The transverse-field Ising model on a 9-site fragment of the face-centred cubic lattice, at Γ = 1

With Pauli matrices on 9 sites, H = C − Γ Σ Xᵢ and C = Σ J ZᵢZⱼ over 18 bonds:
J = −1 on 1–2, 1–4, 1–5, 2–3, 2–4, 2–5, 2–6, 2–7, 3–6, 3–7, 4–5, 4–6, 4–8, 5–7, 5–9, 6–7, 6–8, 7–9
Bound the lowest energy E₀.

Bounds are rounded outwards (lower ones down, upper ones up), and the values g(b) are rounded down before they are summed. Errors come from the printed bounds.

C is least, −18, in 2 configurations, such as all up. So −18 − 9×1 = −27 ≤ E₀ ≤ −18. Give each site half of its bonds' energy, of size at most ½Σ|J|. Xᵢ anticommutes with that, so E₀ ≥ −2×√(1² + 1²) − 2×√(1² + 1.5²) − 4×√(1² + 2.5²) − √(1² + 3²) ≥ −20.367.

No off-diagonal element is positive, so E₀ ≥ min Hψ/ψ over configurations, for any ψ > 0 (Barta). Take ψ = r^(C/2) with r = 0.674. If flipping site i raises C by 2bᵢ, then Hψ/ψ = Σ g(bᵢ) with g(b) = −b/2 − 0.674ᵇ, which is at least −3.094 at b = 6, −2.64 at 5, −2.207 at 4, −1.807 at 3, −1.455 at 2, −1.174 at 1, −1 at 0, −0.984 at −1, −1.202 at −2, −1.767 at −3, −2.846 at −4, −4.69 at −5, −7.667 at −6. The worst configuration at each value of C:
C | configurations | down spins of the worst | Hψ/ψ
−18 | 2 | {} | g(6) + 4g(5) + 2g(3) + 2g(2) ≥ −20.178
−14 | 4 | {8} | g(6) + 2g(5) + 4g(3) + g(2) + g(−2) ≥ −18.259
−12 | 4 | {1} | 2g(5) + g(4) + 3g(3) + 2g(2) + g(−3) ≥ −17.585
−10 | 2 | {1…7} | g(6) + 6g(3) + 2g(−2) ≥ −16.34
−8 | 24 | {4} | g(5) + g(4) + 3g(3) + g(2) + g(1) + g(0) + g(−5) ≥ −18.587
−6 | 24 | {2} | 4g(3) + 2g(2) + 2g(1) + g(−6) ≥ −20.153
−4 | 48 | {5,8} | g(4) + 3g(3) + 2g(1) + g(0) + g(−2) + g(−5) ≥ −16.868
−2 | 86 | {2,8} | 2g(3) + g(2) + 4g(1) + g(−2) + g(−6) ≥ −18.634
0 | 72 | {2,4} | g(3) + g(2) + 3g(1) + g(0) + g(−1) + g(−3) + g(−4) ≥ −13.381
2 | 100 | {5,6} | g(2) + 4g(1) + 2g(0) + 2g(−5) ≥ −17.531
4 | 108 | {1,5,6} | 2g(1) + 3g(0) + 2g(−1) + g(−3) + g(−5) ≥ −13.773
6 | 38 | {2,5,6} | 2g(0) + 4g(−1) + g(−2) + 2g(−3) ≥ −10.672
So Barta's bound is E₀ ≥ −20.178.

The eigenvector certifies −19.29923 ≤ E₀ ≤ −19.29922. It has mean X ≈ 0.29, and weight ≈ 0.80 on the 2 minima of C. Optimized Barta and Rayleigh bounds, with sizes counted after symmetry, and errors from that upper end relative to the 1.29922 that it gains below −18:
  log ψ ∝ C (1 parameter): −20.169 (67%) and −19.088 (16%)
  a weight per bond (6 parameters): −19.566 (21%) and −19.111 (14%)
  + ZᵢZⱼ at distance 2 (12 parameters): −19.409 (8.4%) and −19.245 (4.2%)
  + all ZᵢZⱼ (13 parameters): −19.397 (7.5%) and −19.246 (4.1%)
  + any function of each bᵢ (21 parameters): −19.3067 (0.58%) and −19.29838 (0.065%)
Minimizing ⟨H⟩ subject only to ⟨O†O⟩ ≥ 0 needs no enumeration. It gives −19.461 (12%; 43 moments) with O spanned by 1 and single Paulis, −19.461 (12%; 101 moments) with bond ZZ too and −19.3036 (0.34%; 620 moments, 0.5 s) with all bond strings.

The two simple lower bounds at other fields, each retuned:
Γ | anticommutation ≥ | r | Barta ≥ | E₀ ≤
0.25 | −18.17 | 0.53 | −18.27 | −18.08
3 | −32.90 | 0.83 | −31.28 | −29.55
10 | −92.00 | 0.9483 | −91.01 | −90.50